Gap of a valence-bond solid of spin 3

An infinite chain of sites A of spin 3 has H = Σhᵢ, with h = P(4) + P(5) + P(6) on each bond, where P(J) projects two neighbours on total spin J. Bound the bulk gap Δ.

All bounds are rounded outwards (lower ones down, upper ones up). The percentage width comes from the printed bounds, as do the percentages after “at least”, which are rounded down.

The ground state Ω has n = 3 spin-½ singlets on AA, which caps J at 3, and is unique by the AKLT argument. With x = Sᵢ·Sᵢ₊₁:
AA: J = 0, 1, 2, 3, 4, 5, 6 has x = −12, −11, −9, −6, −2, 3, 9, so h = (x + 12)(x + 11)(x + 9)(x + 6)(2x² − 26x + 75)/340200

Upper bounds. The single mode ΣuᵢSᵢᶻΩ is orthogonal to Ω. Sᵢᶻ raises a bond's total spin J by at most 1, so the bond costs K|uᵢ − uᵢ₊₁|², with K the product of the top J's probability, the mean squared matrix element and the first penalty. Correlations are ⟨SᵢᶻSⱼᶻ⟩ = (Sᵢ+1)(Sⱼ+1)/3 times −n/(n+2) for each bond between.
bond | J: probability | squared element | K | −n/(n+2)
AA | 0: 1/7, 1: 12/35, 2: 12/35, 3: 6/35 | 3 → 4: 11/7 | 66/245 | −3/5
For uᵢ = (−1)ⁱ a cell has energy 264/245 and squared norm 20, so Δ ≤ 66/1225. Optimizing a plane wave that alters Ω's matrix-product tensors on 1, 2, 3 sites (12, 76, 460 parameters, 3 s) gives Δ ≤ 66/1225, 0.0325, 0.0292 at a phase per cell of π. On 2 sites, waves with Sᶻ = 0, 1, 2 give 0.0325, 0.0325, 0.0793.

On three sites the penalized spins of the two bonds overlap by 6j symbols. The lowest sectors of h₁ + h₂ with several states in which both bonds can be penalized:
sites | total spin | bond spins | overlaps | least nonzero level
AAA | 1 | 4 × 4 | [[3/14]] | 11/14
AAA | 2 | 4,5 × 4,5 | [[1/2,1/7], [1/7,1/42]] | (588E² − 868E + 275)(588E² − 1484E + 891) = 0, E = (31 − 2√34)/42
AAA | 3 | 4,5,6 × 4,5,6 | [[97/154,17√11/154,3√13/154], [17√11/154,3/28,√143/924], [3√13/154,√143/924,1/924]] | (24696E³ − 55860E² + 35882E − 4719)(24696E³ − 92316E² + 108794E − 41173) = 0, E = 0.1760
AAA | 4 | 4,5,6 × 4,5,6 | [[9/22,13√429/462,√195/66], [13√429/462,23/84,√55/132], [√195/66,√55/132,1/132]] | (3528E³ − 8148E² + 4758E − 143)(3528E³ − 13020E² + 14502E − 5005) = 0, E = 0.03176
AAA | 5 | 4,5,6 × 4,5,6 | [[−23/154,2√11/11,3√10/22], [2√11/11,1/2,√110/66], [3√10/22,√110/66,1/33]] | (E − 2)(252E² − 348E + 91)(252E² − 660E + 403) = 0, E = (29 − 2√51)/42
AAA | 6 | 4,5,6 × 4,5,6 | [[−13/22,1/√22,3√6/11], [1/√22,2/3,2√33/33], [3√6/11,2√33/33,1/11]] | 5/6
AAA | 7 | 4,5,6 × 4,5,6 | [[3/11,−2√11/11,2√17/11], [−2√11/11,1/2,√187/22], [2√17/11,√187/22,5/22]] | 2
AAA | 8 | 5,6 × 5,6 | [[−1/2,√3/2], [√3/2,1/2]] | 2
Over all sectors, listed or not, the nonzero levels are at least 0.0317 on AAA. As H² ≥ Σ(hᵢ + hᵢ₊₁)² − Σhᵢ², and h² is at most its largest weight times h, H² ≥ γH holds with γ = 0.0317 + 0.0317 − 1, which is not positive.

Lower bounds. Let εₘ be the least nonzero level of m consecutive terms with open ends. Terms more than 1 apart commute, so their products are ≥ 0, and ‖h‖ ≤ 1. Squaring the block and adding its translates, as Knabe did, then gives Δ ≥ (mεₘ − 1)/(m − 1), which no length below makes positive. More flexibly, a semidefinite program makes Σᵢⱼhᵢhⱼ/(m − |i − j|) − γΣhᵢ/m + Y⊗1 − 1⊗Y ≥ 0 on the block, where Y acts on the excited states of m − 1 terms, within each total spin. Over all translates Y cancels and only distant products are missing, so H² ≥ γH and Δ ≥ γ.
m | largest matrix | εₘ ≥ | its total spin | unknowns in Y | γ | seconds
2 | 7 | 0.0317 | 4 | 3 | fails (≈ −0.94) | 0.04
3 | 33 | 0.0296 | 2 | 90 | fails (≈ −0.12) | 0.2
4 | 189 | 0.0313 | 4 | 2893 | 0.0115 | 11

What mattered at m = 4. Each version of that inequality is limited by a worst block state (uncertified), whose products at distance 0, 1, … add up to about the best γ, in units of its energy. With Y = 0 it has 16, 34, 34, 16% of its energy on successive terms, whereas Y forces equal shares.
version | % of its energy in the leading parts of h | products by distance | γ
Y = 0 | P(4): 71, P(5): 27, P(6): 2 | 1.000, −1.406, 0.188, 0.006 | none
no products beyond distance 1 | P(4): 60, P(5): 38, P(6): 2 | 1.000, −1.351 | none
full | P(4): 75, P(5): 24, P(6): 1 | 1.0000, −1.1919, 0.1978, 0.0056 | 0.0115

So 0.0115 ≤ Δ ≤ 0.0292, a width of 61% of the upper bound. The bound from the best explicit u above is too high by at least 84%. The level ε₄ exceeds Δ by at least 7.1%.